Sharing out the kinetic energy in H₈⁷⁺ as a piece of the face-centred cubic lattice

Nuclei 1–8, each of charge 1, are fixed at (0,0,1), (0,1,0), (1,0,0), (1,2,0), (2,0,1), (2,2,1), (3,1,1) and (3,2,0), in units of 1/√2. An electron in ℝ³, at distances r₁, …, r₈ from them, has H = −½Δ − 1/r₁ − … − 1/r₈ in atomic units. How well do fragments of fewer than 8 nuclei bound its ground energy E from below?

Bounds are rounded outwards (lower ones down, upper ones up). Gaps, and the percentages of them closed, come from the printed bounds.

The point group Ci makes the sites within {1,8}, {2,7}, {3,6} and {4,5} equivalent. The distances are
site | to 1 | to 2 | to 3 | to 4 | to 5 | to 6 | to 7 | to 8
1 | 0 | 1 | 1 | 1.73 | 1.41 | 2 | 2.24 | 2.65
2 | 1 | 0 | 1 | 1 | 1.73 | 1.73 | 2.24 | 2.24
3 | 1 | 1 | 0 | 1.41 | 1 | 1.73 | 1.73 | 2
4 | 1.73 | 1 | 1.41 | 0 | 1.73 | 1 | 1.73 | 1.41

If H is an average of Hamiltonians with charges on fewer sites, E is at least the average of their ground energies, since H's ground state is a trial state for each of these fragments. If each fragment's weight is shared among its images under Ci, it's enough to match the total charges 2 on {1,8}, 2 on {2,7}, 2 on {3,6} and 2 on {4,5}. Single atoms do best with charge 8 each and the weights 1/4, 1/4, 1/4 and 1/4, which gives E ≥ −32. For more sites, a search with linear programs picks weights, and charges in steps of 0.5. Beyond pairs it skips some sets of sites, favouring the most spread out. Pairs are certified in spheroidal coordinates, larger fragments by Birman–Schwinger.

With nearest-neighbour pairs:
−½Δ − 4/r₁ − 4/r₃ (sites 1 apart) ≥ −12.74, weight 1/2
−½Δ − 4/r₂ − 4/r₄ (sites 1 apart) ≥ −12.74, weight 1/2
The charges add up: (1/2)(4) = 2 on {1,8}; (1/2)(4) = 2 on {2,7}; (1/2)(4) = 2 on {3,6}; (1/2)(4) = 2 on {4,5}. So E ≥ −(1/2)(12.74) − (1/2)(12.74) ≥ −12.74.

With all pairs:
−½Δ − 4/r₁ − 4/r₈ (sites 2.65 apart) ≥ −9.52, weight 1/4
−½Δ − 4/r₂ − 4/r₇ (sites 2.24 apart) ≥ −9.81, weight 1/4
−½Δ − 4/r₃ − 4/r₆ (sites 1.73 apart) ≥ −10.41, weight 1/4
−½Δ − 4/r₄ − 4/r₅ (sites 1.73 apart) ≥ −10.41, weight 1/4
The charges add up: (1/4)(8) = 2 on {1,8}; (1/4)(8) = 2 on {2,7}; (1/4)(8) = 2 on {3,6}; (1/4)(8) = 2 on {4,5}. So E ≥ −(1/4)(9.52) − (1/4)(9.81) − (1/4)(10.41) − (1/4)(10.41) ≥ −10.04.

With triples:
−½Δ − 2.5/r₁ − 2.5/r₃ − 3/r₆ (sites 1, 2, 1.73 apart) ≥ −7.94, weight 1/4
−½Δ − 2.5/r₁ − 2.5/r₄ − 2.5/r₇ (sites 1.73, 2.24, 1.73 apart) ≥ −6.28, weight 1/2
−½Δ − 3/r₁ − 3/r₄ − 3/r₇ ≥ −8.17, weight 1/24
−½Δ − 3/r₂ − 3/r₅ − 3/r₆ (sites 1.73, 1.73, 1.41 apart) ≥ −8.86, weight 5/24
The charges add up: (1/4)(2.5) + (1/2)(2.5) + (1/24)(3) = 2 on {1,8}; (1/2)(2.5) + (1/24)(3) + (5/24)(3) = 2 on {2,7}; (1/4)(5.5) + (5/24)(3) = 2 on {3,6}; (1/2)(2.5) + (1/24)(3) + (5/24)(3) = 2 on {4,5}. So E ≥ −(1/4)(7.94) − (1/2)(6.28) − (1/24)(8.17) − (5/24)(8.86) ≥ −7.32.

With quadruples:
−½Δ − 2/r₁ − 2/r₄ − 2/r₅ − 2/r₈ (sites 1.73, 1.41, 2.65, 1.73, 1.41, 1.73 apart) ≥ −6.31, weight 1/2
−½Δ − 2/r₂ − 2/r₃ − 2/r₆ − 2/r₇ (sites 1, 1.73, 2.24, 1.73, 1.73, 1 apart) ≥ −6.97, weight 1/2
The charges add up: (1/2)(4) = 2 on {1,8}; (1/2)(4) = 2 on {2,7}; (1/2)(4) = 2 on {3,6}; (1/2)(4) = 2 on {4,5}. So E ≥ −(1/2)(6.31) − (1/2)(6.97) ≥ −6.64.

All 8 nuclei together, with 9 Sturmian shells each, give −6.2310 ≤ E ≤ −6.2220 in 1.3 s. Gaps are measured from −6.2220.
fragments | site sets tried | lower | gap/(−E) | previous gap closed | added time
atoms | 4 | −32 | 414% | – | –
nearest-neighbour pairs | 5 | −12.74 | 105% | 75% | 70 ms
all pairs | 16 | −10.04 | 61% | 41% | 0.3 s
triples | 15 | −7.32 | 18% | 71% | 26 s
quadruples | 13 | −6.64 | 6.7% | 62% | 22 s

By weight, the chosen pairs are 2.09 apart, against 1.53 over all 28 pairs. Searching again without one pair and its equivalents takes −10.04 to −10.19 for {4,5}, −10.11 for {2,7}, −10.08 for {1,8} and −10.08 for {3,6}. The pair bound lets each fragment choose its own state, with these uncertified moments:
state | ⟨−½Δ⟩ | ⟨1/r⟩ at 1,8 | ⟨1/r⟩ at 2,7 | ⟨1/r⟩ at 3,6 | ⟨1/r⟩ at 4,5
{1,8}, charges 4, 4 | 7.96 | 2.19 | – | – | –
{2,7}, charges 4, 4 | 7.89 | – | 2.21 | – | –
{3,6}, charges 4, 4 | 7.59 | – | – | 2.25 | –
{4,5}, charges 4, 4 | 7.59 | – | – | – | 2.25
all 8 | 1.3 | 0.783 | 0.908 | 1.06 | 1.02
On average they pay 7.76 of kinetic energy for 17.8 of attraction, where the real state pays 1.3 for 7.5.

The nuclei repel by at least 20.16, so the −12.74 from nearest-neighbour pairs, unlike the atoms' bound, puts this geometry above −0.5, the energy of hydrogen and 7 distant bare nuclei.